Local energies of the spin-½ XXZ chain with a field along z and a field along x

Each site n ∈ ℤ has a spin Sₙ of length ½ (ħ = 1), and

H = Σₙ [SˣₙSˣₙ₊₁ + SʸₙSʸₙ₊₁ + 0.5 SᶻₙSᶻₙ₊₁ − 0.5 Sᶻₙ − 0.75 Sˣₙ].

Bound the ground-state energy per site, e, by Barta's inequality with Jastrow functions.

Bounds are rounded outwards (lower ones down, upper ones up), but a fraction's decimal after ≈ is rounded to the nearest. Gaps come from the printed bounds.

No pattern of turns by π about z, repeating every one or two sites, makes all off-diagonal elements negative. So replace each by minus its size, which gives an energy e′ ≤ e. The gaps below include e − e′. The ground state is then nonnegative, so for any ψ > 0, e′ is an average of the local energy Hψ/ψ per site over configurations, and at least its minimum.

For ψ = 1 the local energy is −0.5 on the repeated pattern ↑, 0 on ↓, −1 on ↑↓, −5/6 on ↑↑↓ and −0.75 on ↑↑↑↓, and a search of all patterns finds nothing lower than −1.

For ψ = Πₙ u^(Sᶻₙ) v^(2 SᶻₙSᶻₙ₊₁), lowering Sᶻₙ and raising Sᶻₙ₊₁ multiplies ψ by v^(−2Sᶻₙ₋₁ + 2Sᶻₙ₊₂); lowering Sᶻₙ, by u⁻¹ v^(−2Sᶻₙ₋₁ − 2Sᶻₙ₊₁) (with the values before the move).

pattern | local energy | at u = 7/5, v = 5/6
↑ | −0.125 − 0.375u⁻¹v⁻² | −0.5107
↓ | 0.375 − 0.375uv⁻² | −0.3810
↑↓ | −0.125 − 0.1875(u⁻¹v² + uv²) − 0.5v² | −0.7475
↑↑↓ | −11/24 − 0.25u⁻¹ − 0.125uv² | −0.7584
↑↑↓↓ | −0.1875(u⁻¹ + u) − 0.25v⁻² | −0.7564

Each piece of the local energy depends on at most four consecutive spins, so a configuration is a path through overlapping words, and the lowest is a cycle. The table shows a few, including the lowest from a search of them all, the pattern ↑↑↓, so e ≥ −1529/2016 ≈ −0.7584.

A matrix-product state of bond dimension 32 gives e ≤ −0.436. Each row below optimizes one factor for every product of z components of its type. The factors printed above were simplified, so a row of the same type can do better. A gap is the distance to −0.436 as a fraction of |e| ≈ 0.436.

products | factors | e ≥ | gap | some lowest patterns | time
one site | 1 | −1 | 129% | ↑↓ | 0.01 s
pairs, distance ≤ 1 | 2 | −0.758 | 74% | ↑↑↓, ↑↑↓↓ | 0.01 s
pairs, distance ≤ 2 | 3 | −0.722 | 66% | ↑↓, ↑↑↑↓↓, ↑↑↓↑↓ | 0.02 s
pairs, distance ≤ 3 | 4 | −0.711 | 63% | ↓, ↑↑↑↓↓, ↑↑↓↑↓ | 0.02 s
pairs, distance ≤ 4 | 5 | −0.709 | 63% | ↑, ↓, ↑↑↓↑↓ | 0.05 s
pairs, distance ≤ 5 | 6 | −0.708 | 62% | ↓, ↑↑↑↑↓↓, ↑↑↑↑↑↓↓ | 0.08 s
pairs, distance ≤ 6 | 7 | −0.708 | 62% | ↓, ↑↑↑↑↓↓, ↑↑↑↑↑↓↓ | 0.2 s
degree ≤ 4, distance ≤ 4 | 15 | −0.703 | 61% | ↑, ↓, ↑↓ | 0.1 s
degree ≤ 4, distance ≤ 5 | 26 | −0.702 | 61% | ↑, ↑↑↓↑↓↑↓, ↑↑↑↑↑↓↓↓↓ | 0.8 s

So local energies and that state give −0.702 ≤ e ≤ −0.436. The lower bound comes from the optimized factors of the row “degree ≤ 4, distance ≤ 5”, by a separate certificate that is not printed. For comparison, locally translation-invariant density matrices on six spins give e ≥ −0.451 (0.2 s), a gap of 0.015, which is 18 times narrower than the 0.266 of local energies. Altogether, with those density matrices, −0.451 ≤ e ≤ −0.436.